Sums of squares for the gap of an AKLT chain with biaxial anisotropy

On an infinite chain with the Cartesian spin-1 states |x⟩, |y⟩, |z⟩, Ω has amplitudes ⋯A(s₁)A(s₂)⋯, where
A(x) = [[0,1], [1,0]]
A(y) = [[0,2], [−2,0]]
A(z) = [[5,0], [0,−5]]
In H = Σhᵢ, each h projects 2 adjacent sites on the kernel of their density matrix in Ω. Bound the bulk gap Δ.

All bounds are rounded outwards (lower ones down, upper ones up). The percentage width comes from the printed bounds, as does the factor after “at least”, which is rounded down.

The entries of A(s₁)A(s₂) give the 2-site states that occur in Ω:
(1,1): |xx⟩ − 2|xy⟩ + 2|yx⟩ − 4|yy⟩ + 25|zz⟩
(1,2): −5|xz⟩ − 10|yz⟩ + 5|zx⟩ + 10|zy⟩
(2,1): 5|xz⟩ − 10|yz⟩ − 5|zx⟩ + 10|zy⟩
(2,2): |xx⟩ + 2|xy⟩ − 2|yx⟩ − 4|yy⟩ + 25|zz⟩
They span 4 of 9 dimensions. Products of length 2 span all 2×2 matrices and 3 sites have exactly 4 zero-energy states. So on any longer stretch those differ only by their end indices, and Ω is the infinite chain's only one. The range of h, split into the parts P that it does not mix, is the orthogonal complement, spanned by these vectors:
P₁: 4|xx⟩ + |yy⟩; |xx⟩ − 6|yy⟩ − |zz⟩
P₂: |xy⟩ + |yx⟩
P₃: |xz⟩ + |zx⟩
P₄: |yz⟩ + |zy⟩

The transfer map E(X) = ΣA(s)XA(s)ᵀ is [[25,5], [5,25]] on X₁₁,X₂₂ and [[−25,−3], [−3,−25]] on X₁₂,X₂₁. From (x + 28)(x + 22)(x − 20)(x − 30) = 0 its top eigenvalue is λ = 30, with left eigenvector L = diag(1, 1) and right R = diag(1, 1). The next in modulus is −28, so the correlation length is 14.5.

One site has density matrix [[1,0,0], [0,4,0], [0,0,25]]/30. A single mode Σₓe^(ikx)(Oₓ − ⟨O⟩)Ω is orthogonal to Ω, so Δ is at most its energy f/S, where f and S are the Fourier sums over all x of ⟨O₀†HOₓ⟩ and of the connected Cₓ = ⟨O₀†Oₓ⟩. Leaving out each O that repeats a bound:
O | ⟨O⟩ | C₀, C₁, C₂ | f | k | S | Δ ≤
|x⟩⟨x| | 1/30 | 29/900, 0, 0 | 199/5778 − 0.0300 cos k | 0 | 29/900 | 0.138
|x⟩⟨y| | 0 | 2/15, −1/225, −2/675 | 398/2889 − (7382/72225) cos k | 0 | 8/75 | 1/3
|x⟩⟨z| | 0 | 5/6, −1/36, 11/540 | 4975/5778 + (1525/2889) cos k | π | 25/24 | 308/963
|y⟩⟨y| | 2/15 | 26/225, 0, 0 | 434/2889 − 0.08089 cos k | 0 | 26/225 | 0.601
|y⟩⟨z| | 0 | 5/6, −1/9, 14/135 | 5425/5778 + (1300/2889) cos k | π | 25/6 | 113/963
|z⟩⟨x| | 0 | 1/30, −1/36, 11/540 | 0.00703 − 0.00480 cos k | π | 29/120 | 0.0490
|z⟩⟨y| | 0 | 2/15, −1/9, 14/135 | 0.0281 + 0.00745 cos k | π | 52/15 | 0.00596
|z⟩⟨z| | 5/6 | 5/36, 0, 0 | 1015/5778 − (295/2889) cos k | 0 | 5/36 | 170/321
Optimizing a plane wave of one tensor B that replaces the A's on 1, 2, 3, 4, 5 sites (8, 24, 72, 216, 648 parameters, 2 s) gives Δ ≤ 0.00238, 0.00238, 0.00238, 0.00238, 0.00238 at k = π.

Lower bounds. Let εₘ be the least nonzero level of m consecutive terms with open ends. Terms more than 1 apart commute, so their products are ≥ 0, and ‖h‖ ≤ 1. Squaring the block and adding its translates, as Knabe did, then gives Δ ≥ (mεₘ − 1)/(m − 1), which no length below makes positive. More flexibly, a semidefinite program makes Σᵢⱼhᵢhⱼ/(m − |i − j|) − γΣhᵢ/m + Y⊗1 − 1⊗Y ≥ 0 on the block, where Y acts on the excited states of m − 1 terms, within each class of strings that they connect. Over all translates Y cancels and only distant products are missing, so H² ≥ γH and Δ ≥ γ.
m | largest matrix | εₘ ≥ | unknowns in Y | γ | seconds
2 | 7 | 1/2 | 6 | none | 0.01
3 | 21 | 0.2936 | 78 | 0.00105 | 0.04
4 | 61 | 0.1922 | 780 | 0.00156 | 0.4
5 | 183 | 0.1355 | 7260 | 0.00184 | 64

What mattered at m = 4. Each version of that inequality is limited by a worst block state (uncertified), whose products at distance 0, 1, … add up to about the best γ, in units of its energy. With Y = 0 it has 14, 36, 36, 14% of its energy on successive terms, whereas Y forces equal shares.
version | % of its energy in the leading parts of h | products by distance | γ
Y = 0 | P₃: 73, P₂: 27, the rest: <1 | 1.000, −1.077, ≈0, ≈0 | none
no products beyond distance 1 | P₃: 73, P₂: 26, P₁: 1 | 1.0000, −0.9984 | 0.00156
full | P₃: 73, P₂: 26, the rest: 1 | 1.0000, −0.9984, ≈0, ≈0 | 0.00156
The best trial state puts 6, 13, 81, <1% of its energy in P₁, P₂, P₃, P₄.

So 0.00184 ≤ Δ ≤ 0.00238, a width of 23% of the upper bound. The level ε₅ exceeds Δ by a factor of at least 56. A ring of 9 sites has gap 0.0525 (uncertified), but these bounds are for the infinite chain.